Sums of squares for a spin-½ chain with XIZ, ZIX, XX, XZ and ZX terms

Each site n ∈ ℤ has a spin ½, with Pauli matrices Xₙ, Yₙ, Zₙ, and

H = Σₙ [XₙZₙ₊₂ + ZₙXₙ₊₂ + 0.5 XₙXₙ₊₁ + 0.25 (XₙZₙ₊₁ + ZₙXₙ₊₁)].

Bound the ground-state energy per site, e, by writing H as a constant plus squares.

Bounds are rounded outwards (lower ones down, upper ones up), but values after ≈ are rounded to the nearest. Gaps come from the printed numbers.

Term by term, e ≥ −3. Anticommuting terms do better, with a term shared among its translates where that helps: (0.125X₁Z₂ + 0.125X₂Z₃)² = 0.03125, (0.5X₁Z₃ + 0.5X₃Z₅)² = 0.5 and (0.5X₁X₂ + 0.25Z₁X₂ + Z₂X₄)² = 1.3125, so e ≥ −√0.03125 − √0.5 − √1.3125 ≥ −2.030.

A square A†A has a nonnegative mean, and a Pauli string's lies in [−1, 1]. Write ≃ for equality once summed over translates.
A = 10 + 2X₂X₃ + 2Z₃X₄ + 7Z₁X₃ + 7Z₃X₅ has A†A = 206 + 28Z₁X₂ + 40X₂X₃ + 40Z₃X₄ + 28X₄X₅ + 140Z₁X₃ + 140Z₃X₅ ≃ 206 + 68X₁X₂ + 68Z₁X₂ + 280Z₁X₃.
B = 10 + 2X₂Z₃ + 2X₃X₄ + 7X₁Z₃ + 7X₃Z₅ has B†B = 206 + 28X₁X₂ + 40X₂Z₃ + 40X₃X₄ + 28X₄Z₅ + 140X₁Z₃ + 140X₃Z₅ ≃ 206 + 68X₁X₂ + 68X₁Z₂ + 280X₁Z₃.
The summand of H is then ≃ (1/280) A†A + (1/280) B†B − 103/70 + (1/70) X₁X₂ + (1/140) X₁Z₂ + (1/140) Z₁X₂, so e ≥ −103/70 − 1/70 − 1/140 − 1/140 = −3/2 ≈ −1.5000.

Matrix-product states of bond dimension χ give e ≤ −1.162 (χ = 2), −1.276 (χ = 4), −1.288 (χ = 8), −1.291 (χ = 16) and −1.292 (χ = 32). From its unrounded means, the best has ⟨A†A⟩ = 25.2 and ⟨B†B⟩ = 25.2. With their weights these contribute 0.090 + 0.090 = 0.180 to its excess of about 0.208 over −3/2, and the leftover strings the rest. The best product state found has −1.041, which puts the correlation energy at about 0.251. Gaps to −1.292 below are fractions of that.

A semidefinite program finds the best squares built from all strings, of limited length, in a window of sites, with leftover terms of H bounded by their size:

most factors | most sites spanned | window | strings | e ≥ | gap | time
1 | 1 | 4 | 13 | −2.063 | 307% | 0.02 s
1 | 1 | 12 | 37 | −2.063 | 307% | 0.03 s
2 | 2 | 4 | 40 | −2.00001 | 282% | 0.03 s
2 | 2 | 10 | 112 | −2.00001 | 282% | 0.2 s
2 | 3 | 6 | 100 | −1.452 | 64% | 0.2 s
3 | 3 | 4 | 112 | −2.00001 | 282% | 0.09 s
3 | 3 | 6 | 208 | −1.437 | 58% | 0.8 s
2 | 3 | 10 | 184 | −1.412 | 48% | 1 s
3 | 3 | 8 | 304 | −1.425 | 53% | 3 s
3 | 4 | 6 | 397 | −1.425 | 53% | 2 s

So −1.412 ≤ e ≤ −1.292. The lower bound comes from the row (2, 3, 10), by a separate certificate that is not printed.

uncertified mean | best row's optimum | trial state
XₙZₙ₊₂ | −0.664 | −0.624
ZₙXₙ₊₂ | −0.664 | −0.624
XₙXₙ₊₁ | −0.100 | −0.260
XₙZₙ₊₁ | −0.065 | 0.170
ZₙXₙ₊₁ | −0.065 | 0.170